# Second-order perturbation theory made rigorous with dressed annihilators: 6 electrons in 4 orbitals of diaminocarbene with the three bonds at N3 in one plane

Diaminocarbene (CH₄N₂, SMILES N[C]N, with its heavy atoms numbered from the left), with the three bonds at N3 in one plane. Bond lengths in Å: C–N3 1.33. We keep 6 electrons in 4 localized RHF/6-31G* orbitals, and freeze the other 18. Filled in the mean field: 1 = σ(C–N3), 2 = π(C–N3), 3 = sp(C). Empty: 4 = σ*(C–N3).

H = Σ h_pq E_pq + ½ Σ (pq|rs) (E_pq E_rs − δ_qr E_ps), where E_pq = a†_p↑ a_q↑ + a†_p↓ a_q↓. It is defined by these rounded integrals, in units of 10 millihartree, with h_pq = h_qp and (pq|rs) = (qp|rs) = (rs|pq). Any others are zero.
h11 = −372, h22 = −278, h33 = −251, h44 = −239, h13 = −11, h14 = 7, h34 = −14
(11|11) = 82, (11|22) = 58, (11|33) = 43, (11|44) = 71, (22|22) = 60, (22|33) = 32, (22|44) = 53, (33|33) = 64, (33|44) = 48, (44|44) = 69
(12|12) = 7, (13|13) = 2, (14|14) = 16, (23|23) = 1, (24|24) = 3, (34|34) = 4
(11|14) = −6, (11|34) = 5, (22|13) = −1, (22|14) = −10, (22|34) = 4, (33|13) = 2, (33|14) = 9, (33|34) = −1, (44|14) = −1, (44|34) = 3
(12|24) = −2, (13|14) = 2, (13|34) = 2, (14|34) = −1, (23|24) = 1

Proved bounds are rounded outwards, and the gaps between them come from the printed numbers. Means, estimates and other approximate numbers below are rounded one at a time, so a list of them can miss its exact total in the last digit, and one that shows as zero may just be small.

The aim is to bound the lowest energy E of 6 electrons from below. The plan, which follows Hastings, is to square operators that annihilate the ground state to first order in the repulsion. Write E12 for E_pq with p = 1 and q = 2, n1 = E11, T12 = E12 + E21, a1 = a_1↑ and |A|² = A†A.

## Normal order about the mean field

The mean-field determinant Φ = |2220⟩ has the energy −1084, which is worked out below. Let i and j run over its filled orbitals and a and b over its empty ones, and count holes and excited electrons by x1 = 2 − n1, x2 = 2 − n2, x3 = 2 − n3 and x4 = n4. Then
H = −1084 + F + V + V† + W,
where V = ½ Σ (ia|jb) E_ai E_bj excites two electrons:
V = 8 E41² − E41E43 + 1.5 E42² + 2 E43²
W is the rest of the repulsion, written with operators X_pq (p ≤ q) that give zero on Φ: the de-excitations E_ia, the T_ij and T_ab, and δn_p, which is n_p less its value in Φ. It is Σ (pq|rs) X_pq† X_rs, with a factor ½ on each term in which neither X is a de-excitation. That leaves a one-electron operator F. It is the Fock operator, measured from Φ,
97 x1 + 46 x2 + 40 x3 + 82 x4 − 11 T13 − T14
less the self-repulsion that W gives to a single hole or excited electron, which is ½ Σ_k (ik|kj) or ½ Σ_c (ac|cb), summed over the orbitals on its own side:
F = 51.5 x1 + 12 x2 + 6.5 x3 + 47.5 x4 − 10 T13 − T14

## A trial state

H is small enough to diagonalize numerically, so we use the ground state and its energy to choose a short trial state, allowing up to seven configurations and 26 determinants in all. For an upper bound, mix these configurations, where |↑2↓2⟩ means a†_1↑ a†_2↑ a†_2↓ a†_3↓ a†_4↑ a†_4↓ acting on the vacuum, and so on:
φ1 = |2220⟩
φ2 = |0222⟩
φ3 = |2202⟩
φ4 = |2022⟩
φ5 = |↑2↓2⟩ − |↓2↑2⟩
The determinant |2220⟩ has the energy −2·372 − 2·278 − 2·251 + 82 + 60 + 64 + 4·58 + 4·43 + 4·32 − 2·7 − 2·2 − 2·1 = −1084. By the Slater–Condon rules, the lower triangle of ⟨φi|H + 1084|φj⟩ is
φ1: 0
φ2: 16, 257
φ3: 4, 2, 193
φ4: 3, 7, 1, 179
φ5: 2, −20, −24, 0, 394
Take ψ = 100 φ1 − 6 φ2 − 2 φ3 − φ4 − φ5. Then ⟨ψ|H + 1084|ψ⟩ = −11403 and ⟨ψ|ψ⟩ = 10043, so E ≤ −1084 − 11403/10043 ≤ −1085.13.

For comparison, second-order perturbation theory lowers the energy by Σ (ia|jb)(2 (ia|jb) − (ib|ja))/(ε_a + ε_b − ε_i − ε_j). With the diagonal of the Fock matrix as ε, and one term for each set of orbitals, that is 256/358 + 2/301 + 9/256 + 16/244 ≈ 0.82. It is an estimate, and not a bound in either direction.

## Dropping the rest of the repulsion

W gives zero on Φ, so dropping it costs nothing at first order. But it has to be nonnegative, and the factor ½, or the rounding of the integrals, can spoil that. Add a little of some |X|², and pay for that out of F, using |E_ia|² ≤ x_i + x_a, δn_p² ≤ 2 x_p, and T_pq² ≤ 2 x_p + 2 x_q for two filled or two empty orbitals. Where W has some to spare, it can give to F instead, because an integer q has q² ≥ ±q. We tune these amounts numerically for the best bound, together with the weights of the squares in the next section.

Since the δn add up to zero, δn4 can be eliminated, and an exact Cholesky factorization of the coefficients then shows that
W + 2.3 δn2² + 0.6 T13² + 0.1 T23² + |E34|² − 0.8 δn1² − 0.3 δn4² − 5.3(δn1 + δn4)² ≥ 0.
Use (δn1 + δn4)² ≥ −x1 + x4. The terms after W are at most 5.7 x1 + 4.8 x2 + 2.4 x3 − 4.6 x4, which comes out of F.

## Dressing the annihilators

To first order the ground state is (1 − ½ Σ t_iajb E_ai E_bj) Φ, for some amplitudes t. To that order it is annihilated by a_a + θ_a and by a_i† + θ_i, where
θ_a = Σ t_iajb a_i E_bj (summed over i, j, b) and θ_i = −Σ t_iajb a_a† E_bj (summed over a, j, b).
Square each of these with a weight w_p, and add its partner w_p |θ_p†|², and the same for spin down. The squares contain w_p x_p, which comes out of F. Their cross terms add up to exactly V + V† if
t_iajb = (ia|jb)/(w_i + w_a + w_j + w_b).
What remains is the anticommutator w_p (θ†θ + θθ†), in which the partner has cancelled the terms with six fermion operators. To bound it, expand θ = Σ c_m m, where each m is a different product of three operators that create holes or excited electrons. Each m†m + mm† is at most 1. If m and m′ have no factor in common, m† anticommutes with m′. If they share one or two factors, their cross terms are at most ½ |c c′| or |c c′| times the number of holes and excited electrons in the spin orbitals that they don't share.

The constants add up to the second-order formula with w_a in place of ε_a and −w_i in place of ε_i, so the weights should be as large as F allows. Its coefficients of x, after paying for W, are (45.8, 7.2, 4.1, 52.1). There are as many holes as excited electrons, so a chemical potential can move any amount from one side to the other. Only the sums w_i + w_a matter, and the tightest limit is about w3 + w4 ≤ 56.2. It can be worth exceeding a limit, but then the leftover one-electron operator goes negative, and that is paid for below. To avoid that, some must also be kept back for the cross terms, and a term b T_pq between two filled or two empty orbitals needs the amounts kept back from them to have a product of about b² or more. We alternate between tuning and adjusting what is kept back for the cross terms, and stop after three adjustments. Tuning the weights numerically, together with the changes to W, gives
w1 = 62, w2 = 40, w3 = 19, w4 = 19
The second-order formula then gives 256/162 + 2/119 + 9/118 + 16/76 ≈ 1.88.
With Σ for the sum over the two spins, and rounding up,
θ1 = −(16/162) a4†E41 + (1/119) a4†E43
62 Σ (θ1†θ1 + θ1θ1†) ≤ 1.22 + 0.06 x1 + 0.06 x3
θ2 = −(3/118) a4†E42
40 Σ (θ2†θ2 + θ2θ2†) ≤ 0.06
θ3 = (1/119) a4†E41 − (4/76) a4†E43
19 Σ (θ3†θ3 + θ3θ3†) ≤ 0.11 + 0.01 x1 + 0.01 x3
θ4 = (16/162) a1E41 − (1/119) a1E43 + (3/118) a2E42 − (1/119) a3E41 + (4/76) a3E43
19 Σ (θ4†θ4 + θ4θ4†) ≤ 0.51 + 0.21 x1 + 0.09 x2 + 0.18 x3

Subtracting all this leaves the one-electron operator
−16.48 x1 − 32.89 x2 − 15.15 x3 + 33.1 x4 − 10 T13 − T14
It is zero in Φ. Filling the lowest eigenvectors of its matrix, with their eigenvalues bounded in exact arithmetic, shows that it is never below −0.18. Hence
E ≥ −1084 − 1.22 − 0.06 − 0.11 − 0.51 − 0.18 = −1086.08

The lower bound is at most 0.95 below the upper bound. Evaluating each nonnegative part in ψ shows where that slack lies.

| part | slack |
| --- | --- |
| the squares of the dressed operators | 0.35 |
| their partners | 0.01 |
| the bounds on the anticommutators | 0.02 |
| the dropped W, and the bounds on the terms added to it | 0.28 |
| the leftover one-electron operator | 0.29 |

We also tried keeping part of |E14|² back from W and dressing it too, but that raised the bound by only about 0.01, so we stay with the simpler proof. For such a try we roughly estimate each de-excitation's gain, and take up to four, in the order of their orbitals, from those whose estimates are over 8% of the largest.

## Result

So −1086.08 ≤ E ≤ −1085.13 is proved for this Hamiltonian. The window is 0.95 wide (about 9.5 millihartree), against the 1.13 by which the upper bound lies below the mean-field determinant. Diagonalizing in floating point gives E ≈ −1085.16, which isn't part of the proof.

# The same method for one C–N σ bond and two lone pairs of diaminocarbene with the three bonds at N3 each 24° out of plane

Diaminocarbene (CH₄N₂, SMILES N[C]N, with its heavy atoms numbered from the left), with the three bonds at N3 each 24° out of plane. Bond lengths in Å: C–N3 1.33. We keep 6 electrons in 4 localized RHF/6-31G* orbitals, and freeze the other 18. Filled in the mean field: 1 = σ(C–N3), 2 = sp(N3), 3 = sp(C). Empty: 4 = σ*(C–N3).

H = Σ h_pq E_pq + ½ Σ (pq|rs) (E_pq E_rs − δ_qr E_ps), where E_pq = a†_p↑ a_q↑ + a†_p↓ a_q↓. It is defined by these rounded integrals, in units of 10 millihartree, with h_pq = h_qp and (pq|rs) = (qp|rs) = (rs|pq). Any others are zero.
h11 = −367, h22 = −284, h33 = −248, h44 = −236, h12 = −14, h13 = −11, h14 = 9, h23 = 2, h24 = 10, h34 = −14
(11|11) = 82, (11|22) = 55, (11|33) = 43, (11|44) = 71, (22|22) = 68, (22|33) = 30, (22|44) = 51, (33|33) = 64, (33|44) = 48, (44|44) = 68
(12|12) = 5, (13|13) = 2, (14|14) = 16, (24|24) = 3, (34|34) = 4
(11|12) = 1, (11|14) = −5, (11|24) = −3, (11|34) = 5, (22|12) = 4, (22|13) = −1, (22|14) = −11, (22|34) = 4, (33|12) = −1, (33|13) = 2, (33|14) = 9, (33|24) = −3, (33|34) = −1, (44|14) = −1, (44|24) = −3, (44|34) = 3
(12|14) = −2, (12|24) = −2, (13|14) = 2, (13|34) = 2, (14|24) = −1, (14|34) = −1

The aim is to bound the lowest energy E of 6 electrons from below.

## Normal order about the mean field

The mean-field determinant Φ = |2220⟩ has the energy −1086, which is worked out below. Let i and j run over its filled orbitals and a and b over its empty ones, and count holes and excited electrons by x1 = 2 − n1, x2 = 2 − n2, x3 = 2 − n3 and x4 = n4. Then
H = −1086 + F + V + V† + W,
where V = ½ Σ (ia|jb) E_ai E_bj excites two electrons:
V = 8 E41² − E41E42 − E41E43 + 1.5 E42² + 2 E43²
W is the rest of the repulsion, written with operators X_pq (p ≤ q) that give zero on Φ: the de-excitations E_ia, the T_ij and T_ab, and δn_p, which is n_p less its value in Φ. That leaves a one-electron operator F. It is the Fock operator, measured from Φ,
96 x1 + 51 x2 + 40 x3 + 81 x4 − 11 T12 − 11 T13 + 2 T23 + T34
less the self-repulsion that W gives to a single hole or excited electron, which is ½ Σ_k (ik|kj) or ½ Σ_c (ac|cb), summed over the orbitals on its own side:
F = 51.5 x1 + 14.5 x2 + 7 x3 + 47 x4 − 8.5 T12 − 10 T13 + 2 T23 + T34

## A trial state

H is small enough to diagonalize numerically, so we use the ground state and its energy to choose a short trial state, allowing up to seven configurations and 26 determinants in all. For an upper bound, mix these configurations, where |↑2↓2⟩ means a†_1↑ a†_2↑ a†_2↓ a†_3↓ a†_4↑ a†_4↓ acting on the vacuum, and so on:
φ1 = |2220⟩
φ2 = |0222⟩
φ3 = |2202⟩
φ4 = |↑2↓2⟩ − |↓2↑2⟩
φ5 = |2022⟩
φ6 = |↑↓22⟩ − |↓↑22⟩
The determinant |2220⟩ has the energy −2·367 − 2·284 − 2·248 + 82 + 68 + 64 + 4·55 + 4·43 + 4·30 − 2·5 − 2·2 = −1086. By the Slater–Condon rules, the lower triangle of ⟨φi|H + 1086|φj⟩ is
φ1: 0
φ2: 16, 252
φ3: 4, 2, 190
φ4: 2, −20, −24, 386
φ5: 3, 5, 0, 0, 202
φ6: 2, −22, 0, −4, −28, 424
Take ψ = 100 φ1 − 6 φ2 − 2 φ3 − φ4 − φ5 − φ6. Then ⟨ψ|H + 1086|ψ⟩ = −11912 and ⟨ψ|ψ⟩ = 10045, so E ≤ −1086 − 11912/10045 ≤ −1087.18.

For comparison, second-order perturbation theory lowers the energy by Σ (ia|jb)(2 (ia|jb) − (ib|ja))/(ε_a + ε_b − ε_i − ε_j). With the diagonal of the Fock matrix as ε, and one term for each set of orbitals, that is 256/354 + 2/309 + 2/298 + 9/264 + 16/242 ≈ 0.84.

## Dropping the rest of the repulsion

W gives zero on Φ, so dropping it costs nothing at first order. But it has to be nonnegative, and the factor ½, or the rounding of the integrals, can spoil that. Add a little of some |X|², and pay for that out of F, using |E_ia|² ≤ x_i + x_a, δn_p² ≤ 2 x_p, and T_pq² ≤ 2 x_p + 2 x_q for two filled or two empty orbitals. Where W has some to spare, it can give to F instead, because an integer q has q² ≥ ±q.

Since the δn add up to zero, δn4 can be eliminated, and an exact Cholesky factorization of the coefficients then shows that
W + 2.5 δn2² + 0.3 T12² + 0.8 T13² + 0.5|E24|² + 0.9|E34|² − 0.7 δn1² − 2.2 δn3² − 4.4(δn1 + δn4)² ≥ 0.
Use (δn1 + δn4)² ≥ −x1 + x4. The terms after W are at most 5.9 x1 + 6.1 x2 + 0.3 x3 − 3 x4, which comes out of F.

## Dressing the annihilators

The constants add up to the second-order formula with w_a in place of ε_a and −w_i in place of ε_i, so the weights should be as large as F allows. Its coefficients of x, after paying for W, are (45.6, 8.4, 6.7, 50). Only the sums w_i + w_a matter, and the tightest limit is about w3 + w4 ≤ 56.7. It can be worth exceeding a limit, but then the leftover one-electron operator goes negative, and that is paid for below. Tuning the weights numerically, together with the changes to W, gives
w1 = 69, w2 = 21, w3 = 14, w4 = 14
The second-order formula then gives 256/166 + 2/118 + 2/111 + 9/70 + 16/56 ≈ 1.99.
With Σ for the sum over the two spins, and rounding up,
θ1 = −(16/166) a4†E41 + (1/118) a4†E42 + (1/111) a4†E43
69 Σ (θ1†θ1 + θ1θ1†) ≤ 1.31 + 0.12 x1 + 0.07 x2 + 0.07 x3
θ2 = (1/118) a4†E41 − (3/70) a4†E42
21 Σ (θ2†θ2 + θ2θ2†) ≤ 0.09 + 0.01 x1 + 0.01 x2
θ3 = (1/111) a4†E41 − (4/56) a4†E43
14 Σ (θ3†θ3 + θ3θ3†) ≤ 0.15 + 0.01 x1 + 0.01 x3
θ4 = (16/166) a1E41 − (1/118) a1E42 − (1/111) a1E43 − (1/118) a2E41 + (3/70) a2E42 − (1/111) a3E41 + (4/56) a3E43
14 Σ (θ4†θ4 + θ4θ4†) ≤ 0.47 + 0.25 x1 + 0.16 x2 + 0.21 x3

Subtracting all this leaves the one-electron operator
−23.79 x1 − 12.84 x2 − 7.59 x3 + 36 x4 − 8.5 T12 − 10 T13 + 2 T23 + T34
It is zero in Φ. Filling the lowest eigenvectors of its matrix, with their eigenvalues bounded in exact arithmetic, shows that it is never below −0.13. Hence
E ≥ −1086 − 1.31 − 0.09 − 0.15 − 0.47 − 0.13 = −1088.15

The lower bound is at most 0.97 below the upper bound.

| part | slack |
| --- | --- |
| the squares of the dressed operators | 0.44 |
| their partners | 0.01 |
| the bounds on the anticommutators | 0.03 |
| the dropped W, and the bounds on the terms added to it | 0.28 |
| the leftover one-electron operator | 0.20 |
| rounding of the total and of the rows above | 0.01 |

We also tried keeping parts of |E14|² and |E34|² back from W and dressing them too, but that raised the bound by only about 0.04, so we stay with the simpler proof.

## Result

So −1088.15 ≤ E ≤ −1087.18 is proved for this Hamiltonian. The window is 0.97 wide (about 9.7 millihartree), against the 1.18 by which the upper bound lies below the mean-field determinant. Diagonalizing in floating point gives E ≈ −1087.22, which isn't part of the proof.

# The same method for two Si–C σ bonds of the molecule C1NC[SiH2]1

The molecule C₂H₇NSi (SMILES C1NC[SiH2]1, with its heavy atoms numbered from the left). Bond lengths in Å: C3–Si, C1–Si 1.92. We keep 4 electrons in 4 localized RHF/6-31G* orbitals, and freeze the other 36. Filled in the mean field: 1 = σ(C1–Si), 2 = σ(C3–Si). Empty: 3 = σ*(C1–Si), 4 = σ*(C3–Si).

H = Σ h_pq E_pq + ½ Σ (pq|rs) (E_pq E_rs − δ_qr E_ps), where E_pq = a†_p↑ a_q↑ + a†_p↓ a_q↓. It is defined by these rounded integrals, in units of 10 millihartree, with h_pq = h_qp and (pq|rs) = (qp|rs) = (rs|pq). Any others are zero.
h11 = −176, h22 = −176, h33 = −103, h44 = −103, h12 = −12, h13 = −2, h14 = 6, h23 = 6, h24 = −2, h34 = 1
(11|11) = 60, (11|22) = 30, (11|33) = 47, (11|44) = 30, (22|22) = 60, (22|33) = 30, (22|44) = 47, (33|33) = 42, (33|44) = 30, (44|44) = 42
(12|12) = 1, (13|13) = 10, (14|14) = 1, (23|23) = 1, (24|24) = 10, (34|34) = 2
(11|12) = 1, (11|13) = 7, (11|14) = −1, (11|23) = −3, (11|24) = −3, (11|34) = 3, (22|12) = 1, (22|13) = −3, (22|14) = −3, (22|23) = −1, (22|24) = 7, (22|34) = 3, (33|12) = 1, (33|13) = 4, (33|23) = −2, (33|24) = −4, (33|34) = 1, (44|12) = 1, (44|13) = −4, (44|14) = −2, (44|24) = 4, (44|34) = 1
(12|13) = −1, (12|14) = −1, (12|23) = −1, (12|24) = −1, (12|34) = 1, (13|14) = 1, (13|24) = 1, (13|34) = 1, (14|23) = 1, (14|34) = −1, (23|24) = 1, (23|34) = −1, (24|34) = 1

The aim is to bound the lowest energy E of 4 electrons from below.

## Normal order about the mean field

The mean-field determinant Φ = |2200⟩ has the energy −466, which is worked out below. Let i and j run over its filled orbitals and a and b over its empty ones, and count holes and excited electrons by x1 = 2 − n1, x2 = 2 − n2, x3 = n3 and x4 = n4. Then
H = −466 + F + V + V† + W,
where V = ½ Σ (ia|jb) E_ai E_bj excites two electrons:
V = 5 E31² + E31E41 + E31E42 + 0.5 E41² + E41E32 + 0.5 E32² + E32E42 + 5 E42²
W is the rest of the repulsion, written with operators X_pq (p ≤ q) that give zero on Φ: the de-excitations E_ia, the T_ij and T_ab, and δn_p, which is n_p less its value in Φ. That leaves a one-electron operator F. It is the Fock operator, measured from Φ,
57 x1 + 57 x2 + 40 x3 + 40 x4 − 10 T12 + 11 T34
less the self-repulsion that W gives to a single hole or excited electron, which is ½ Σ_k (ik|kj) or ½ Σ_c (ac|cb), summed over the orbitals on its own side:
F = 26.5 x1 + 26.5 x2 + 18 x3 + 18 x4 − 9 T12 + 10 T34

## A trial state

H is small enough to diagonalize numerically, so we use the ground state and its energy to choose a short trial state, allowing up to seven configurations and 26 determinants in all. For an upper bound, mix these configurations, where |↑↓02⟩ means a†_1↑ a†_2↓ a†_4↑ a†_4↓ acting on the vacuum, and so on:
φ1 = |2200⟩
φ2 = |2002⟩ + |0220⟩
φ3 = |↑↓↑↓⟩ − |↑↓↓↑⟩ − |↓↑↑↓⟩ + |↓↑↓↑⟩
φ4 = |↑↓20⟩ − |↓↑20⟩ + |↑↓02⟩ − |↓↑02⟩
The determinant |2200⟩ has the energy −2·176 − 2·176 + 60 + 60 + 4·30 − 2·1 = −466. By the Slater–Condon rules, the lower triangle of ⟨φi|H + 466|φj⟩ is
φ1: 0
φ2: 20, 256
φ3: −4, 4, 456
φ4: 0, −36, 56, 504
Take ψ = 100 φ1 − 8 φ2 + φ3 − φ4. Then ⟨ψ|H + 466|ψ⟩ = −16208 and ⟨ψ|ψ⟩ = 10136, so E ≤ −466 − 16208/10136 ≤ −467.59.

For comparison, second-order perturbation theory lowers the energy by Σ (ia|jb)(2 (ia|jb) − (ib|ja))/(ε_a + ε_b − ε_i − ε_j). With the diagonal of the Fock matrix as ε, and one term for each set of orbitals, that is 100/194 + 2/194 + 4/194 + 1/194 + 1/194 + 2/194 + 100/194 ≈ 1.08.

## Dropping the rest of the repulsion

W gives zero on Φ, so dropping it costs nothing at first order. But it has to be nonnegative, and the factor ½, or the rounding of the integrals, can spoil that. Here T12² has the coefficient 0.5, |E14|² has 1 and each of their cross terms −1, whose square is more than the product. Add a little of some |X|², and pay for that out of F, using |E_ia|² ≤ x_i + x_a, δn_p² ≤ 2 x_p, and T_pq² ≤ 2 x_p + 2 x_q for two filled or two empty orbitals. Where W has some to spare, it can give to F instead, because an integer q has q² ≥ ±q.

Since the δn add up to zero, δn4 can be eliminated, and an exact Cholesky factorization of the coefficients then shows that
W + 2 δn3² + 2 δn4² + 0.4 T12² + 0.5|E13|² + 1.7|E14|² + 1.7|E23|² + 0.5|E24|² − 2.4 δn1² − 2.4 δn2² ≥ 0.
The terms after W are at most 0.6 x1 + 0.6 x2 + 6.2 x3 + 6.2 x4, which comes out of F.

## Dressing the annihilators

The constants add up to the second-order formula with w_a in place of ε_a and −w_i in place of ε_i, so the weights should be as large as F allows. Its coefficients of x, after paying for W, are (25.9, 25.9, 11.8, 11.8). Only the sums w_i + w_a matter, and the tightest limit is about w1 + w3 ≤ 37.7. It can be worth exceeding a limit, but then the leftover one-electron operator goes negative, and that is paid for below. Tuning the weights numerically, together with the changes to W, gives
w1 = 8.5, w2 = 8.5, w3 = 8.5, w4 = 8.5
The second-order formula then gives 100/34 + 2/34 + 4/34 + 1/34 + 1/34 + 2/34 + 100/34 ≈ 6.18.
With Σ for the sum over the two spins, and rounding up,
θ1 = −(10/34) a3†E31 − (1/34) a3†E41 − (1/34) a3†E42 − (1/34) a4†E31 − (1/34) a4†E41 − (1/34) a4†E32
8.5 Σ (θ1†θ1 + θ1θ1†) ≤ 1.55 + 0.1 x1 + 0.1 x2 + 0.34 x3 + 0.34 x4
θ2 = −(1/34) a3†E41 − (1/34) a3†E32 − (1/34) a3†E42 − (1/34) a4†E31 − (1/34) a4†E32 − (10/34) a4†E42
8.5 Σ (θ2†θ2 + θ2θ2†) ≤ 1.55 + 0.1 x1 + 0.1 x2 + 0.34 x3 + 0.34 x4
θ3 = (10/34) a1E31 + (1/34) a1E41 + (1/34) a1E42 + (1/34) a2E41 + (1/34) a2E32 + (1/34) a2E42
8.5 Σ (θ3†θ3 + θ3θ3†) ≤ 1.55 + 0.2 x1 + 0.2 x2 + 0.17 x3 + 0.17 x4
θ4 = (1/34) a1E31 + (1/34) a1E41 + (1/34) a1E32 + (1/34) a2E31 + (1/34) a2E32 + (10/34) a2E42
8.5 Σ (θ4†θ4 + θ4θ4†) ≤ 1.55 + 0.2 x1 + 0.2 x2 + 0.17 x3 + 0.17 x4

Subtracting all this leaves the one-electron operator
16.8 x1 + 16.8 x2 + 2.28 x3 + 2.28 x4 − 9 T12 + 10 T34
It is zero in Φ. Filling the lowest eigenvectors of its matrix, with their eigenvalues bounded in exact arithmetic, shows that it is never below 0. Hence
E ≥ −466 − 1.55 − 1.55 − 1.55 − 1.55 = −472.2

The lower bound is at most 4.61 below the upper bound.

| part | slack |
| --- | --- |
| the squares of the dressed operators | 3.35 |
| their partners | 0.04 |
| the bounds on the anticommutators | 0.07 |
| the dropped W, and the bounds on the terms added to it | 0.70 |
| the leftover one-electron operator | 0.44 |
| rounding of the total and of the rows above | 0.01 |

We also tried keeping parts of |E13|² and |E24|² back from W and dressing them too, but tuning showed that little or nothing is worth keeping, so we stay with the simpler proof.

## Result

So −472.20 ≤ E ≤ −467.59 is proved for this Hamiltonian. The window is 4.61 wide (about 46 millihartree), against the 1.59 by which the upper bound lies below the mean-field determinant. Diagonalizing in floating point gives E ≈ −467.64, which isn't part of the proof.